Casimir inequalities for a spin-½ Heisenberg strip with three sites, one triangle and seven squares per cell

Each cell n ∈ ℤ has spins aₙ, bₙ and cₙ of length ½ (ħ = 1), and

H = Σₙ [−aₙ·bₙ − bₙ·cₙ − aₙ·cₙ + 2 (aₙ·aₙ₊₁ + cₙ·cₙ₊₁) − bₙ·bₙ₊₁ − cₙ·aₙ₊₂].

Bound the ground-state energy per cell, e, in exact rationals by adding angular momenta.

Bounds and percentage ranges are rounded outwards (lower ends down, upper ends up), but a fraction's decimal after ≈ is rounded to the nearest. The gap and percentages come from the printed bounds.

Averaged over n, let x = ⟨aₙ·bₙ + bₙ·cₙ⟩/2, y = ⟨aₙ·cₙ⟩, z = ⟨aₙ·aₙ₊₁ + cₙ·cₙ₊₁⟩/2, u = ⟨bₙ·bₙ₊₁⟩ and v = ⟨cₙ·aₙ₊₂⟩, so that e = −2x − y + 4z − u − v. A block here is two groups of spins, with one coupling inside each and one between them. The pairs in a group of total length A add up to [A(A + 1) − Σs(s + 1)]/2, and groups of lengths A ≥ B have a scalar product in [−B(A + 1), AB]. A block's lowest level, averaged over its images under the lattice's symmetries, is a linear inequality on the means, and a linear program combines these.

Single bonds give x ≤ 1/4, y ≤ 1/4, z ≥ −3/4, u ≤ 1/4 and v ≤ 1/4, so e ≥ −1/2 − 1/4 − 3 − 1/4 − 1/4 = −17/4 = −4.25.

Blocks of three spins:
- a₂·(a₁ + a₃) ≥ −½×(1 + 1), so z ≥ −1/2 (the last optimum had −3/4).
Then e = −2x − y + 4z − u − v ≥ −1/2 − 1/4 − 2 − 1/4 − 1/4 = −13/4 = −3.25. An optimal point is x = 1/4, y = 1/4, z = −1/2, u = 1/4, v = 1/4. Such blocks of four, five or six gain nothing in x, y, z, u and v alone.

Bring in the uncoupled p = ⟨bₙ·aₙ₊₁ + cₙ·bₙ₊₁⟩/2, which must cancel in the end:
- With a₁ + a₂ of length 0 or 1, −2 b₁·(a₁ + a₂) + a₁·a₂ is at least 0 − 3/4 = −3/4 or −1 + 1/4 = −3/4, so −2x + z − 2p ≥ −3/4.
- With c₁ + b₂ of length 0 or 1, −2 b₁·(c₁ + b₂) + c₁·b₂ is at least 0 − 3/4 = −3/4 or −1 + 1/4 = −3/4, so −2x − 2u + p ≥ −3/4.
Then e = −(1/2)x + (1/4)(−2x + z − 2p) + (1/2)(−2x − 2u + p) − y + (15/4)z − v ≥ −1/8 − 3/16 − 3/8 − 1/4 − 15/8 − 1/4 = −49/16 = −3.0625. An optimal point is x = 1/4, y = 1/4, z = −1/2, u = 1/16, v = 1/4, p = −1/8.

Bring in the uncoupled q = ⟨aₙ·bₙ₊₁ + bₙ·cₙ₊₁⟩/2, which must cancel in the end:
- With a₁ + c₁ + b₂ of length ½ or 3/2, −3 b₁·(a₁ + c₁ + b₂) + a₁·c₁ + a₁·b₂ + c₁·b₂ is at least −3/4 − 3/4 = −3/2 or −9/4 + 3/4 = −3/2, so −6x + y − 3u + p + q ≥ −3/2.
- With a₁ + a₂ of length 0 or 1, −2 b₂·(a₁ + a₂) + a₁·a₂ is at least 0 − 3/4 = −3/4 or −1 + 1/4 = −3/4, so −2x + z − 2q ≥ −3/4.
Then e = (1/7)(−6x + y − 3u + p + q) + (3/14)(−2x + z − 2p) + (1/14)(−2x + z − 2q) + (2/7)(−2x − 2u + p) − (8/7)y + (26/7)z − v ≥ −3/14 − 9/56 − 3/56 − 3/14 − 2/7 − 13/7 − 1/4 = −85/28 ≈ −3.0357. An optimal point is x = 11/56, y = 1/4, z = −1/2, u = 1/7, v = 1/4, p = −1/14, q = −1/14.

All two-group blocks of up to six among nine consecutive spins (ordered a₁, b₁, c₁, a₂, …), with 16 unknowns, give e ≥ −2.9875 from 13 inequalities, a separate certificate that is not printed. The uncoupled p and q were picked with hindsight, by trying subsets of the means in this program's certificate.

From above, take products of blocks in which two groups at full length are coupled to their least total spin. The projection theorem gives the moments, and a bond between blocks has their product. Periods of 1, 2 and 3 cells were searched.
- Single spins, repeated every two cells: point a₁, b₁, c₁, b₂ up and a₂, c₂ down. Then x = (2×1/4 − 2×1/4)/4 = 0, y = 1/4, z = −1/4, u = 1/4 and v = 1/4, so e ≤ −7/4 = −1.75.
- Pairs: nothing lower was found.
- Up to four spins: nothing lower was found.

Numerically, weighted clusters of 13 spins certify e ≥ −2.525 (3 s for the best cluster tried), and a matrix-product state of bond dimension 32 certifies e ≤ −2.409 (1 s). The gap between the rational bounds −2.9875 (from all two-group blocks) and −7/4 is 1.24, about 51% of |e| ≈ 2.409. By the numerical bounds, the rational lower bound's own error is 37 to 47% of that gap.

The matrix-product state has x = 0.100, y = 0.197, z = −0.407, u = 0.190, v = 0.194, p = −0.071 and q = −0.067 (uncertified). Its excess over −85/28 is the sum of each inequality's slack times its multiplier:

inequality | slack | multiplier | product
−6x + y − 3u + p + q ≥ −3/2 | 0.389 | 1/7 | 0.056
−2x + z − 2p ≥ −3/4 | 0.285 | 3/14 | 0.061
−2x + z − 2q ≥ −3/4 | 0.277 | 1/14 | 0.020
−2x − 2u + p ≥ −3/4 | 0.099 | 2/7 | 0.028
y ≤ 1/4 | 0.053 | 8/7 | 0.061
z ≥ −1/2 | 0.093 | 26/7 | 0.345
v ≤ 1/4 | 0.056 | 1 | 0.056

These products, from the rounded means, add up to 0.627.